Temple and Schur bounds for Cu₄ as a square with coupled diagonals

All 4 sites are Cu²⁺ (s = 1/2). H = Σ J Sᵢ·Sⱼ over 6 bonds (model values, cm⁻¹):
J = 130 on 1–4
J = 100 on 1–2, 2–3, 3–4
J = −10 on 2–4
J = −8 on 1–3
Bound E(S), the lowest energy of total spin S, and find the ground state's spin.

Bounds are rounded outwards (lower ones down, upper ones up), and the terms of Schur's sum are rounded up. Errors and differences come from the printed numbers.

With S(…) summing spins, H is H₀ = −8 S₁·S₃ − 10 S₂·S₄ + 100 S(1,3)·S(2,4) plus V = 30 S₁·S₄. If S(1,3) and S(2,4) have spins a and b, H₀ has Kambe's levels ε = −54 a(a+1) − 55 b(b+1) + 50 S(S+1) + 13.5. Also 30 S₁·S₄ ≥ −30×(1/2)×(1/2 + 1) = −22.5.

By Weyl, a sector's nth level is at least its nth ε − 22.5; ρ is this bound for n = 2. Its first Kambe state has ⟨H⟩ = η ≥ E, where each bond of V adds J × projection factors × the dot product of the groups it joins. V's squared elements w to other states follow from 6j symbols, and only nonzero ones are listed. Temple gives E ≥ η − Σw/(ρ − η) if η < ρ. The Schur complement gives E ≥ L if L < ρ and Σ w/(ε − 22.5 − L) ≤ η − L.

S = 1, 3 multiplets: (a, b) = (1, 1) at ε = −104.5, (0, 1) at 3.5, (1, 0) at 5.5.
  η = −104.5 + 30×(1/2)×(1/2)×(−1) = −112, and ρ = −19.
  To (0, 1) at 3.5: w = 30²×1/8 = 112.5
  To (1, 0) at 5.5: w = 30²×1/8 = 112.5
  Temple: E ≥ −112 − 225/93 ≥ −114.42.
  Schur: L = −114.34 works, as 112.5/95.34 + 112.5/97.34 ≤ 1.18 + 1.1558 = 2.3358 ≤ 2.34.

S = 0, 2 multiplets: (a, b) = (1, 1) at ε = −204.5, (0, 0) at 13.5.
  η = −204.5 + 30×(1/2)×(1/2)×(−2) = −219.5, and ρ = −9.
  To (0, 0) at 13.5: w = 30²×3/16 = 168.75
  Temple: E ≥ −219.5 − 168.75/210.5 ≥ −220.31.
  Schur: L = −220.3 works, as 168.75/211.3 ≤ 0.799 ≤ 0.8.

Diagonalization certifies −114.027 ≤ E(1) ≤ −114.026. Errors from that upper end, relative to η − E ≈ −112 + 114.026 = 2.026, with Schur and Ritz keeping the lowest Kambe states exactly:
  Weyl: ≥ −127 (640%)
  Temple: ≥ −114.42 (19%)
  1 state: ≥ −114.34 (15%), ≤ −112 (100%)
  2 states: ≥ −114.28 (13%), ≤ −112.96 (53%)
Second-order perturbation theory, −112 − 112.5/108 − 112.5/110 ≈ −114.064, is too low by 1.9% of η − E.

For other spins Weyl gives E(2) ≥ 73 from (1, 1). So S = 0 is lowest, by between −114.027 + 219.5 = 105.473 and −114.026 + 220.3 = 106.274 cm⁻¹.